Three-spin clusters in a Heisenberg magnet on an infinite decorated chain of three sites per cell

Site i has spin sᵢ and spin vector Sᵢ (ħ = 1). H is the sum of h over all shifts of the site numbers by multiples of 3. Enclose the ground-state energy per cell, e₀, for
  (a) h = S₁·S₂ + S₁·S₃ + S₂·S₃ + S₂·S₅, with all spins 1/2
  (b) h = S₁·S₂ + 2S₁·S₃ + S₂·S₃ + S₂·S₅, with all spins 1/2
  (c) h = 4S₁·S₂ + S₁·S₃ + 4S₂·S₃ + 2S₂·S₅, with all spins 1/2
  (d) h = 3S₁·S₂ + 4S₁·S₃ + 3S₂·S₃ + 4S₂·S₅, with all spins 1/2

Bounds are rounded outwards (lower ones down, upper ones up). Percentages come from the rounded numbers as printed.

(a) Giving each term its own lowest eigenvalue, e₀ ≥ −3. On the doublets of three spins ½, the swaps 2Sᵢ·Sⱼ + ½ act as reflections in mirrors 60° apart. So a cluster with couplings u, v, w has the levels −(u + v + w)/4 ± R/2, with R² = u² + v² + w² − uv − uw − vw, and a quartet at (u + v + w)/4. Translates of a term count as the same term. Split h into these parts:
  S₁·S₂ + S₁·S₃ + S₂·S₃ has R² = 1 + 1 + 1 − 1 − 1 − 1 = 0, minimum −3/4
  (1/2)S₂·S₅ + (1/2)S₅·S₈ has R² = 1/4 + 1/4 − 1/4 = 1/4, minimum −1/2
The shared terms add up: 1/2 + 1/2 = 1 for S₂·S₅. So e₀ ≥ −5/4 = −1.25.

For an upper bound, take the state, repeated every six sites, with
  the singlets S₁·S₃ = S₄·S₆ = S₅·S₈ = −3/4
A bond between separate factors of the state gives ⟨Sᵢᶻ⟩⟨Sⱼᶻ⟩. Two cells give e₀ ≤ [−3/4 − 3/4 − 3/4]/2 = −9/8 = −1.125.

Hence −1.25 ≤ e₀ ≤ −1.125, a gap of 11% of the trial energy's depth below the spectrum's mean (at 0). A ring of 12 sites gives −1.250 (uncertified).

(b) Term by term, e₀ ≥ −15/4. Split h into these parts:
  S₁·S₃ ≥ −3/4
  S₁·S₂ + S₁·S₃ + S₂·S₃ has R² = 0, minimum −3/4
  (1/2)S₂·S₅ + (1/2)S₅·S₈ has R² = 1/4, minimum −1/2
Here 1 + 1 = 2 for S₁·S₃; 1/2 + 1/2 = 1 for S₂·S₅. So e₀ ≥ −2.

For an upper bound, take the state, repeated every six sites, with
  the singlets S₁·S₃ = S₄·S₆ = S₅·S₈ = −3/4
Two cells give e₀ ≤ [2·(−3/4) + 2·(−3/4) − 3/4]/2 = −15/8 = −1.875.

Hence −2 ≤ e₀ ≤ −1.875, a gap of 6.7% of the trial energy's depth below the spectrum's mean (at 0). A ring of 12 sites gives −2.000.

(c) Term by term, e₀ ≥ −33/4. Split h into these parts:
  4S₁·S₂ + S₁·S₃ + 4S₂·S₃ has R² = 16 + 1 + 16 − 4 − 16 − 4 = 9, minimum −15/4
  S₂·S₅ + S₅·S₈ has R² = 1 + 1 − 1 = 1, minimum −1
Here 1 + 1 = 2 for S₂·S₅. So e₀ ≥ −19/4 = −4.75.

For an upper bound, take the state, repeated every six sites, with
  S₁ + S₃ (spin 1) and S₂ coupled to spin 1/2 up, with scalar product −1 and ⟨S₁ᶻ⟩ = ⟨S₃ᶻ⟩ = 1/3, ⟨S₂ᶻ⟩ = −1/6
  S₄ + S₆ (spin 1) and S₅ coupled to spin 1/2 down, with scalar product −1 and ⟨S₄ᶻ⟩ = ⟨S₆ᶻ⟩ = −1/3, ⟨S₅ᶻ⟩ = 1/6
In a group of sites at its largest spin p, Sᵢ acts as sᵢ/p times the group's spin, and an inner bond gives sᵢsⱼ. The moments follow from a rule: if spins p and q are coupled to total spin S with Sᶻ = S, the first has the mean z component [S(S+1) + p(p+1) − q(q+1)]/(2S + 2). Two cells give e₀ ≤ [4·(−1/2) + 1/4 + 4·(−1/2) + 2·(−1/6)·(1/6) + 4·(−1/2) + 1/4 + 4·(−1/2) + 2·(1/6)·(−1/6)]/2 = −137/36 ≤ −3.8055.

Hence −4.75 ≤ e₀ ≤ −3.8055, a gap of 25% of the trial energy's depth below the spectrum's mean (at 0). A ring of 12 sites gives −3.949.

(d) Term by term, e₀ ≥ −21/2. Split h into these parts:
  S₁·S₃ ≥ −3/4
  3S₁·S₂ + 3S₁·S₃ + 3S₂·S₃ has R² = 9 + 9 + 9 − 9 − 9 − 9 = 0, minimum −9/4
  2S₂·S₅ + 2S₅·S₈ has R² = 4 + 4 − 4 = 4, minimum −2
Here 1 + 3 = 4 for S₁·S₃; 2 + 2 = 4 for S₂·S₅. So e₀ ≥ −5.

For an upper bound, take the state, repeated every six sites, with
  the singlets S₁·S₃ = S₂·S₅ = S₄·S₆ = −3/4
Two cells give e₀ ≤ [4·(−3/4) + 4·(−3/4) + 4·(−3/4)]/2 = −9/2 = −4.5.

Hence −5 ≤ e₀ ≤ −4.5, a gap of 11% of the trial energy's depth below the spectrum's mean (at 0). A ring of 12 sites gives −5.000.